Ground-state bootstrap of coupled anharmonic modes

On the whole of ℝ², with ħ = 1, H = ½(p_x² + p_y²) + V and
  V = x² + x⁴ + 2y² + y⁴ − 0.5x²y + 0.5x²y².
Bound the ground energy E₀ on both sides.

Bounds, including derived ones, are rounded outwards (lower ones down, upper ones up). Widths, growth factors and percentages come from the printed numbers, and keep two significant digits.

The ground state is invariant under x → −x. The partial derivatives of V are
  V_x = 4x³ + xy² − xy + 2x
  V_y = x²y + 4y³ − 0.5x² + 4y
Stationarity, ⟨[H, O]⟩ = 0, gives
  O = xp_x: ⟨p_x²⟩ = 4⟨x⁴⟩ + ⟨x²y²⟩ − ⟨x²y⟩ + 2⟨x²⟩
  O = yp_y: ⟨p_y²⟩ = ⟨x²y²⟩ + 4⟨y⁴⟩ − 0.5⟨x²y⟩ + 4⟨y²⟩
  O = p_y: ⟨x²y⟩ + 4⟨y³⟩ − 0.5⟨x²⟩ + 4⟨y⟩ = 0
So E₀ = ⟨ε⟩, with ε = 3x⁴ + 1.5x²y² + 3y⁴ − 1.25x²y + 2x² + 4y².

Every state has ⟨O†O⟩ ≥ 0, and the ground state also has ⟨O†[H, O]⟩ ≥ 0, as O cannot lower its energy. For O = ∂_x + W, with a polynomial W, these are ⟨P⟩ ≥ 0 and ⟨N⟩ ≥ 0, where
  P = xV_x + W² − W_x, N = ½V_xx − 2WV_x + 0.5|∇W|², and likewise in the other variables.

From below:
  O = ∂_x + 1.8x: P₁ = 4x⁴ + x²y² − x²y + 5.24x² − 1.8
  O = ∂_y + 2.3y − 0.2x²: P₂ = 0.04x⁴ + x²y² + 4y⁴ − 1.42x²y + 9.29y² − 2.3
  ε − 0.5P₁ − 0.5P₂ = 0.98x⁴ + 0.5x²y² + y⁴ − 0.04x²y − 0.62x² − 0.645y² + 2.05
This equals 1.876 + Σ vᵀGv, where the positive pivots of G's Gaussian elimination show that it is a sum of squares:
  v = (y², x², 1), G = [1, 0.225, −0.3225; 0.225, 0.98, −0.315; −0.3225, −0.315, 0.174], pivots ≈ 1.0, 0.93, 0.0068
  v = (xy, x), G = [0.05, −0.02; −0.02, 0.01], pivots ≈ 0.050, 0.0020
Hence E₀ ≥ 1.876.

From above:
  O = ∂_x + 2.5x: N₃ = −20x⁴ − 5x²y² + 5x²y − 4x² + 0.5y² − 0.5y + 4.125
  O = ∂_y + 2.7y: N₄ = −5.4x²y² − 21.6y⁴ + 2.7x²y + 0.5x² − 15.6y² + 5.645
  −ε − 0.22N₃ − 0.2N₄ + 0.01V_y = 1.4x⁴ + 0.68x²y² + 1.32y⁴ − 0.38x²y + 0.04y³ − 1.225x² − 0.99y² + 0.15y − 2.0365
This equals −2.43 + vᵀGv:
  v = (y², x², y, 1), G = [1.32, 0.34, 0.02, −0.52; 0.34, 1.4, −0.19, −0.6125; 0.02, −0.19, 0.05, 0.075; −0.52, −0.6125, 0.075, 0.3935], pivots ≈ 1.3, 1.3, 0.021, 0.0075
Hence E₀ ≤ 2.43.

Give weight 1 to x and y and weight 2 to each momentum. Both conditions, for all O up to a total weight, and stationarity, for products of two such O, form a semidefinite program in the moments. Its least and greatest ⟨H⟩ bound E₀, and its duals are checked exactly. The width between the bounds is relative to the zero-point energy, E₀ − min V ≈ 2.09.

constraints | free moments | lower | upper | width | seconds
⟨V⟩ with position moments only | 8 | −0.0001 | none | — | 0.02
weight 2, without ⟨O†[H, O]⟩ ≥ 0 | 7 | 1.89 | none | — | 0.02
weight 2 (8 operators) | 10 | 1.89 | 2.40 | 0.24 | 0.03
weight 3 (16 operators) | 20 | 2.08852 | 2.103 | 0.0069 | 0.07
weight 4 (30 operators) | 30 | 2.0893628 | 2.08948 | 5.6×10⁻⁵ | 0.2
weight 5 (50 operators) | 48 | 2.08936537 | 2.08936543 | 2.9×10⁻⁸ | 0.6

Trial states give E₀ ≤ 2.09011 (Hartree product) and E₀ ≤ 2.08936538 (44 oscillator states a variable). The bootstrap's upper bound passes the first at weight 4.

With constraints left out at weight 4, each bound's distance from the opposite end of the best interval, [2.08936537, 2.08936538], grows by the factor in brackets:

restriction | lower | upper
no product of two momenta | 2.089344 (×8.3) | 2.08948 (×1.0)
no O above weight 2 mixes variables | 2.08883 (×210) | 2.0910 (×14)
⟨O†O⟩ only without momenta | 1.86 (×89000) | 2.110 (×180)
⟨O†[H, O]⟩ ≥ 0 only to weight 3, stationarity kept | 2.08853 (×320) | 2.103 (×120)
⟨O†O⟩ only to weight 3 | 2.08860 (×300) | 2.0918 (×21)

The same constraints bound other means. The further columns are uncertified.

mean of | certified at weight 4 | a loose optimum at weight 2, without ⟨O†[H, O]⟩ ≥ 0 | Hartree product state
y | [0.01749, 0.01753] | 0.020 | 0.018
x² | [0.23022, 0.23038] | 0.28 | 0.23
y² | [0.19711, 0.19716] | 0.22 | 0.20
x²y² | [0.04484, 0.04492] | 0.061 | 0.045
x⁴ | [0.14895, 0.14909] | 0.076 | 0.15
p_x² | [1.09501, 1.09524] | 0.91 | 1.10

O = x + 0.04xy − 0.07x³ − 0.01xy² has zero mean, ⟨O[H, O]⟩ ≤ 0.4541 and ⟨O²⟩ ≥ 0.2097, so E₁ − E₀ ≤ 2.166 (diagonalization gives 2.162). The variance of x is at least 0.23, so the dipole sum rule makes its polarizability at least 4 × 0.23² ≥ 0.211. A Gaussian with variances 0.23 and 0.2, centred at (0, 0.02), gives E₀ ≤ 2.09921, above the best upper bound by 0.47% of the zero-point energy.